Nucleation of superconductivity in a film in a reversing magnetic field

The linearized Ginzburg–Landau operator H = −∂²/∂x² + (−i∂/∂y − A(x))² acts in the continuum strip, with ∂ψ/∂x = 0 at x = 0 and ∂ψ/∂x = 0 at x = 2.5. The field B = A′ is 0.5 for 0 < x < 1, −2 for 1 < x < 1.5 and 0 for 1.5 < x < 2.5, and A(0) = 0. Enclose E, the bottom of the spectrum.

Bounds are rounded outwards (lower ones down, upper ones up), and the least values of G and the parabolas' minima are rounded down. Gaps come from the printed numbers.

Here A = ½x, −2x + 2.5 and −0.5 in turn. For ψ = e^(iky)f(x), the potential for f is (A − k)², with lowest level E(k).

From above, take f = 1 on 0 < x < 2.5. It has ∫f′² = 0.
x | ∫f² | ∫Af² | ∫A²f²
0 to 1 | 1 | 1/4 | 1/12
1 to 1.5 | 1/2 | 0 | 1/24
1.5 to 2.5 | 1 | −1/2 | 1/4
The best k is ⟨A⟩ ≈ −0.1000, with energy 0 + 0.1500 − 0.0100, so E ≤ 0.140.

At k = −0.1, for any continuous F, expanding ∫(f′ + Ff)² ≥ 0 bounds E(k) by the least of G = F′ − F² + (A + 0.1)².
x | F | G | least
0 to 0.25 | 0.08x | 0.09 + 0.1x + 0.2436x² | 0.090
0.25 to 0.5 | 0.01 + 0.04x | 0.0499 + 0.0992x + 0.2484x² | 0.090
0.5 to 0.75 | 0.05 − 0.04x | −0.0325 + 0.104x + 0.2484x² | 0.081
0.75 to 1 | 0.11 − 0.12x | −0.1221 + 0.1264x + 0.2356x² | 0.105
1 to 1.25 | −0.09 + 0.08x | 6.8319 − 10.3856x + 3.9936x² | 0.089
1.25 to 1.5 | −0.09 + 0.08x | 6.8319 − 10.3856x + 3.9936x² | 0.079
1.5 to 1.75 | 0.15 − 0.08x | 0.0575 + 0.024x − 0.0064x² | 0.079
1.75 to 2 | 0.15 − 0.08x | 0.0575 + 0.024x − 0.0064x² | 0.079
2 to 2.25 | 0.15 − 0.08x | 0.0575 + 0.024x − 0.0064x² | 0.079
2.25 to 2.5 | 0.15 − 0.08x | 0.0575 + 0.024x − 0.0064x² | 0.077
The boundary terms have the right sign, as F(0) = 0 ≥ 0 and F(2.5) = −0.05 ≤ 0, so E(−0.1) ≥ 0.077, against an uncertified estimate of 0.140.

A ranges from −0.5 to 0.5, and beyond those k the potential only rises. In between, E(k) − k² is a minimum of functions linear in k, so it's concave and lies above its chords. Fine step potentials bound E(k) at each node:
k | E(k) ≥ | parabola below E back to the last node (rounded) | its minimum
−0.5 | 0.260 | – | –
−0.1 | 0.139 | k² + 0.2975k + 0.1588 | 0.136 at −0.15
0 | 0.145 | k² + 0.1600k + 0.1450 | 0.138 at −0.08
0.5 | 0.405 | k² + 0.0200k + 0.1450 | 0.145 at 0
The weakest stretch, −0.5 to −0.1, gives E ≥ 0.136.

Finite elements at k = −0.093 give E ≤ 0.139511. Adding nodes where the bound is weakest, with each E(k) bounded to five places:
nodes | weakest k | lower | gap/max abs(B) | seconds
2 | −0.07 | 0.077 | 0.031 | 0.05
4 | −0.15 | 0.1371 | 0.0012 | 0.09
6 | −0.11 | 0.139449 | 3.1e-5 | 0.1
With 6 nodes, the parabolas stay above the unrounded upper bound outside [−0.2, −0.08], so any minimizing k lies there.

At k = −0.093, ⟨x⟩ ≈ 1.23, ⟨(A − k)²⟩ ≈ 0.139 and E″ ≈ 1.5, and the regions hold 0.4113, 0.1994 and 0.3893 of the state (uncertified).